Energy bounds for the spin-½ Heisenberg chain with bronze-mean bonds

An infinite chain has spins Sₙ of length ½ (ħ = 1). A bond of type A adds Sₙ·Sₙ₊₁ to H, and one of type B adds −Sₙ·Sₙ₊₁. The letters are those of the infinite word that A → AAAB, B → A generates. Bound the ground-state energy per site, e.

Bounds are rounded outwards (lower ones down, upper ones up). Gaps come from the printed bounds.

The word begins AAABAAABAAABAAAABAAABAAA. The letter counts transform by [[3, 1], [1, 0]], with leading eigenvalue (3 + √13)/2, so A and B have frequencies (1 + √13)/6 and (5 − √13)/6. Counting longer words in the substituted ones gives theirs likewise. Share each term equally among the windows of three spins that hold it. H is the sum of the windows' operators, so e is at least the mean of their lowest levels.

bonds | frequency | operator | lowest level
AA | (−2 + √13)/3 | 0.5 S₁·S₂ + 0.5 S₂·S₃ | −0.5
AB | (5 − √13)/6 | 0.5 S₁·S₂ − 0.5 S₂·S₃ | −√3/4 ≈ −0.4330
BA | (5 − √13)/6 | −0.5 S₁·S₂ + 0.5 S₂·S₃ | −√3/4 ≈ −0.4330

So e ≥ −0.4689.

On four spins equal shares give −0.4712. Shares may depend on the word, if they still add up along the chain. These optimized and rounded ones do better:

bonds | frequency | operator | lowest level
AAA | (−3 + √13)/2 | 0.3 S₁·S₂ + 0.4 S₂·S₃ + 0.3 S₃·S₄ | −(5 + 2√7)/20 ≈ −0.5146
AAB | (5 − √13)/6 | 0.3 S₁·S₂ + 0.7 S₂·S₃ − 0.5 S₃·S₄ | −0.6222
ABA | (5 − √13)/6 | 0 | 0
BAA | (5 − √13)/6 | −0.5 S₁·S₂ + 0.7 S₂·S₃ + 0.3 S₃·S₄ | −0.6222

So e ≥ −0.4451.

On five spins equal shares give −0.4507. These optimized and rounded ones do better:

bonds | frequency | operator | lowest level
AAAA | (−7 + 2√13)/3 | 0.25 S₁·S₂ + 0.25 S₂·S₃ + 0.25 S₃·S₄ + 0.25 S₄·S₅ | −0.4820
AAAB | (5 − √13)/6 | 0.25 S₁·S₂ + 0.5 S₂·S₃ + 0.75 S₃·S₄ − 0.5 S₄·S₅ | −0.8630
AABA | (5 − √13)/6 | 0 | 0
ABAA | (5 − √13)/6 | 0 | 0
BAAA | (5 − √13)/6 | −0.5 S₁·S₂ + 0.75 S₂·S₃ + 0.5 S₃·S₄ + 0.25 S₄·S₅ | −0.8630

So e ≥ −0.4351.

From above, cut the chain into blocks in symmetrized ground states, so that cut bonds average to zero. For example, open blocks have ground energies −0.750 for A, −0.250 for B, −1.616 for AAA, −1.202 for AAB and −1.573 for ABA. Optimized cuts give e ≤ −0.348 for blocks of up to 2 spins, −0.384 for 4, −0.398 for 6, −0.403 for 8, −0.407 for 10, −0.408 for 12 and −0.411 for 14. With up to six, the main blocks are AAA (39% of the spins), AAAA (35%) and ABAAA (13%). After 6 substitutions A and B become blocks of 1549 and 469 spins that tile the chain with the frequencies of A and B. On them, matrix-product states of bond dimension 16 have energies of at most −647.49 and −196.04, so the mean energy over the mean length gives e ≤ −0.4180.

In the optimized lower bounds below, each window may pass to the next any operator on their common spins, which can beat the shares printed above. A gap is the distance to −0.4180, as a fraction of |e| ≈ 0.4180.

spins | words | equal shares | gap | optimized | gap | time
3 | 3 | −0.4689 | 12% | −0.4689 | 12% | 0.09 s
4 | 4 | −0.4712 | 13% | −0.4451 | 6.5% | 0.1 s
5 | 5 | −0.4507 | 7.8% | −0.433 | 3.6% | 0.3 s
6 | 6 | −0.450 | 7.7% | −0.4244 | 1.5% | 0.5 s
7 | 7 | −0.442 | 5.7% | −0.4222 | 1.0% | 0.8 s
8 | 8 | −0.441 | 5.5% | −0.4218 | 0.91% | 2 s

Hence −0.4218 ≤ e ≤ −0.4180. The lower bound comes from the optimized windows of eight spins in this table, by a separate certificate that is not printed.